Casimir bounds for Fe₁₁ as an 11-site fragment of the honeycomb lattice

All 11 sites are Fe³⁺ (s = 5/2). H = Σ J Sᵢ·Sⱼ over 10 bonds (model values, cm⁻¹):
J = 30 on 1–2, 2–4, 3–5, 4–5, 4–6, 6–7, 7–8, 7–10, 8–11, 9–10
Bound E₀, the lowest of its 3.6×10⁸ energies, by splitting H into solvable pieces.

Bounds are rounded outwards (lower ones down, upper ones up). Gaps, the slack and its shares come from the printed numbers.

If H is a sum of pieces, E₀ is at least the sum of their lowest eigenvalues. S(A) sums the spins on the sites A, so S(A)² = Σ s(s+1) + 2Σ Sᵢ·Sⱼ. Two such spins of sizes a and b, coupled to c (written a ⊗ b → c), have S(A)·S(B) = [c(c+1) − a(a+1) − b(b+1)]/2. Images are under the 8 symmetries generated by (8 10)(9 11), (1 3)(2 5) and (1 9)(2 10)(3 11)(4 7)(5 8).

Minimizing each bond, E₀ ≥ −10×30×(5/2)×(5/2 + 1) = −2625. That would need S₄·S(2,5,6) = −3×8.75 = −26.25, below its minimum −21.25.

A star is a site with some of its neighbours. A linear program shares the couplings among stars:
  30 S₂·S(1,4) ≥ −30×(5/2)×(5 + 1) = −450; likewise S₅·S(3,4), S₈·S(7,11) and S₁₀·S(7,9)
  30 S₆·S(4,7) ≥ −30×(5/2)×(5 + 1) = −450
So E₀ ≥ −4×450 − 450 = −2250.

Any state's mean energy bounds E₀ from above. A collinear state with 2, 5, 6, 8, 10 down satisfies every bond and gives −10×187.5 = −1875. In a coupled state Sᵢ acts as gᵢS(A) (projection theorem), with g = 1 at first. Joining A to B adds the energy K times the product S(A)·S(B), where K = Σ J gᵢgⱼ over the bonds between them:
  Align S(3,4) to 5: g = 1/2.
  Align S(5,6) to 5: g = 1/2.
  Align S(7,11) to 5: g = 1/2.
  S(7,11) with S₈, 5 ⊗ 5/2 → 5/2: product (8.75 − 30 − 8.75)/2 = −15, K = 2×30×(1/2) = 30, energy −450; g scales by (30 − 15)/8.75 = 12/7 and −5/7.
  S(7,8,11) with S₉, 5/2 ⊗ 5/2 → 5: product (30 − 8.75 − 8.75)/2 = 6.25, K = 0, energy 0; g scales by 1/2 and 1/2.
  S(7,8,9,11) with S₁₀, 5 ⊗ 5/2 → 5/2: product (8.75 − 30 − 8.75)/2 = −15, K = 30×(3/7) + 30×(1/2) = 195/7, energy −2925/7; g scales by (30 − 15)/8.75 = 12/7 and −5/7.
  S(3,4) with S(7…11), 5 ⊗ 5/2 → 15/2: product (63.75 − 30 − 8.75)/2 = 12.5, K = 0, energy 0; g scales by (30 + 12.5)/63.75 = 2/3 and 1/3.
  S(3,4,7…11) with S(5,6), 15/2 ⊗ 5 → 5/2: product (8.75 − 63.75 − 30)/2 = −42.5, K = 3×30×(1/3)×(1/2) + 30×(12/49)×(1/2) = 915/49, energy −77775/98; g scales by (63.75 − 42.5)/8.75 = 17/7 and −10/7.
  S₁ with S(3…11), 5/2 ⊗ 5/2 → 5: product (30 − 8.75 − 8.75)/2 = 6.25, K = 0, energy 0; g scales by 1/2 and 1/2.
  S(1,3…11) with S₂, 5 ⊗ 5/2 → 5/2: product (8.75 − 30 − 8.75)/2 = −15, K = 30×(1/2) + 30×(17/42) = 190/7, energy −2850/7.
So E₀ ≤ −450 − 2925/7 − 77775/98 − 2850/7 < −2068.6, with S = 5/2.

method | certified E₀ | relative gap to −2158.4
10 bonds | ≥ −2625.0 | 22%
+ 13 stars | ≥ −2250.0 | 4.2%
+ mixtures of S(A)², S(B)², S(A)·S(B) on pairs, ≤ 6 connected sites, stars or bicliques (0.1 s) | ≥ −2250.0 | 4.2%
SDP, ⟨O†O⟩ ≥ 0 for O linear in the spins (15 moments, <0.1 s) | ≥ −2625.1 | 22%
SDP, O quadratic (298 moments, 0.3 s) | ≥ −2164.8 | 0.30%
collinear | ≤ −1875.0 | 13%
coupled | ≤ −2068.6 | 4.2%
matrix-product state (80 multiplets kept, S = 5/2, 3 s) | ≤ −2158.4 | 0

Uncertified ⟨Sᵢ·Sⱼ⟩, averaged over images, in the matrix-product state (coupled state in brackets): −7.83 (−7.40) on 1–2, −6.70 (−6.77) on 2–4, −6.92 (−6.14) on 4–6. The last split's slack, −2158.4 + 2250 = 91.6, divides among its pieces by how far their means in that state (from unrounded correlations) exceed their minima:
piece | mean | minimum | share with images
30 S₂·S(1,4) | −435.8 | −450 | 62%
30 S₆·S(4,7) | −415.2 | −450 | 38%